The monomer–dimer gas on the body-centred cubic lattice

The infinite body-centred cubic lattice has a site at each integer (r₁,r₂,r₃). Bonds join sites that differ by (1,0,0), (0,1,0), (0,0,1) or (1,1,1). Dimers cover bonds, no two sharing a site, with activity z = 1. Bound the pressure p = lim (ln Z)/N per site.

Bounds are rounded outwards (lower ones down, upper ones up), and the gaps between them come from the printed numbers.

By Heilmann–Lieb the matching polynomial's roots are real, with squares x ≤ 4(8 − 1) = 28. So p is the mean of g(x) = ½ ln(1 + x), whose derivatives alternate in sign. By Godsil, ⟨xᵏ⟩ counts closed walks of length 2k on the tree of self-avoiding paths.

From any site, the paths of 1, 2, … steps number 8, 56, 392, 2648, 17960, and the closed walks of 2, 4, … steps 8, 8² + 8×7 = 120, 8³ + 2×8×56 + 8×7² + 392 = 2192, then 44152 and 942768.
With twelve rings of 4 bonds per cell, the mean first departs from that on the tree of all non-reversing paths at k = 4: 44248 − 8×12 = 44152.

For k = 0, 1, …, the moments mₖ = ⟨xᵏ⟩ begin 1, 8, 120, 2192, 44152, 942768, 20925504, 477424704. The means of (28 − x)xᵏ begin 20, 104, 1168, 17224, 293488, 5472000.

A Gauss, Radau or Lobatto rule replaces the spectrum by a few weighted nodes with the same moments up to order K, fixing none, one or both ends of x's range as nodes. The others are the roots of a polynomial that is orthogonal under the weight which vanishes at those ends. The rule integrates a Hermite interpolant of g, whose remainder has one sign, so rules with a node at 0 give lower bounds and the others upper bounds.
K = 1: Lobatto gives (5/7) g(0) + (2/7) g(28), so p ≥ 0.481.
   Gauss gives g(8), so p ≤ 1.099.
K = 2: Radau gives (7/15) g(0) + (8/15) g(15), so p ≥ 0.739.
   Radau gives (50/57) g(26/5) + (7/57) g(28) ≈ 0.800241 + 0.206764, so p ≤ 1.008.
K = 3: Lobatto gives (28/73) g(0) + 0.5522 g(146/13) + (7/109) g(28) ≈ 0 + 0.691 + 0.108, so p ≥ 0.799.
   Gauss, from the roots of x² − 22x + 56, gives 0.6861 g(11 − √65) + 0.3139 g(11 + √65) ≈ 0.470 + 0.471, so p ≤ 0.941.
K = 4: Radau, from the roots of 49x² − 1409x + 7709, gives 0.3006 g(0) + 0.4960 g(7.350) + 0.2034 g(21.41) ≈ 0 + 0.526 + 0.316, so p ≥ 0.842.
   Radau, from the roots of 392x² − 6969x + 13346, gives 0.6004 g(2.183) + 0.3627 g(15.59) + 0.03691 g(28) ≈ 0.3476 + 0.5094 + 0.0621, so p ≤ 0.920.
K = 5: Lobatto, from the roots of 6673x² − 162580x + 720747, gives 0.2627 g(0) + 0.4627 g(5.827) + 0.25208 g(18.537) + 0.02254 g(28) ≈ 0 + 0.4444 + 0.3746 + 0.0379, so p ≥ 0.856.
   Gauss, from the roots of 2317x³ − 82404x² + 711651x − 883592, gives 0.4992 g(1.487) + 0.35992 g(11.220) + 0.14084 g(22.858) ≈ 0.2274 + 0.4505 + 0.2234, so p ≤ 0.902.
K = 6: Radau, from the roots of 110449x³ − 4669669x² + 55247168x − 158786245, gives 0.2208 g(0) + 0.4079 g(4.243) + 0.26848 g(14.236) + 0.10283 g(23.800) ≈ 0 + 0.3379 + 0.3656 + 0.1651, so p ≥ 0.868.
   Radau, from the roots of 1325171x³ − 41197204x² + 301550052x − 303380822, gives 0.4488 g(1.193) + 0.35395 g(9.3314) + 0.1830 g(20.56) + 0.01422 g(28) ≈ 0.1762 + 0.4133 + 0.2810 + 0.0239, so p ≤ 0.895.

Gaps are relative to the last row's midpoint, p ≈ 0.881.
K | p ≥ | p ≤ | gap/p
6 | 0.868 | 0.895 | 3.1%
7 | 0.872 | 0.889 | 1.9%
8 | 0.8767 | 0.8863 | 1.1%
9 | 0.8782 | 0.8841 | 0.67%
These rules and 9 exact moments took 1 s. The Mayer series begins 4 − 30 + 1096/3 − 5519 ≈ −5180, with growing terms. Over a range of z, K = 8 gives:
z | p ≥ | p ≤
1/4 | 0.45144 | 0.45174
1/2 | 0.6475 | 0.6498
1 | 0.8767 | 0.8863
2 | 1.129 | 1.157
4 | 1.397 | 1.456
10 | 1.764 | 1.880

The covered share of the sites is ρ = ⟨zx/(1 + zx)⟩. Its derivatives in x alternate too, and the rules without the top node are Padé approximants. These are the first few.
ρ ≤ 8z/(1 + 8z) ≤ 0.8889
ρ ≥ 8z/(1 + 15z) = 0.5000
ρ ≤ (8z + 56z²)/(1 + 22z + 56z²) ≤ 0.8102
ρ ≥ (392z + 5392z²)/(49 + 1409z + 7709z²) ≥ 0.6309
ρ ≤ (18536z + 381192z² + 883592z³)/(2317 + 82404z + 711651z² + 883592z³) ≤ 0.7639
K = 9 gives 0.704 ≤ ρ ≤ 0.728. The Bethe approximation, which ignores rings, gives p ≈ 0.8801, and that is not excluded by the bounds. As z → ∞, the upper rule for ½⟨ln x⟩ puts the entropy of close-packed dimers at most 0.6881 per site, where the Brègman–Kahn–Lovász bound ln(8!)/16 is 0.6628.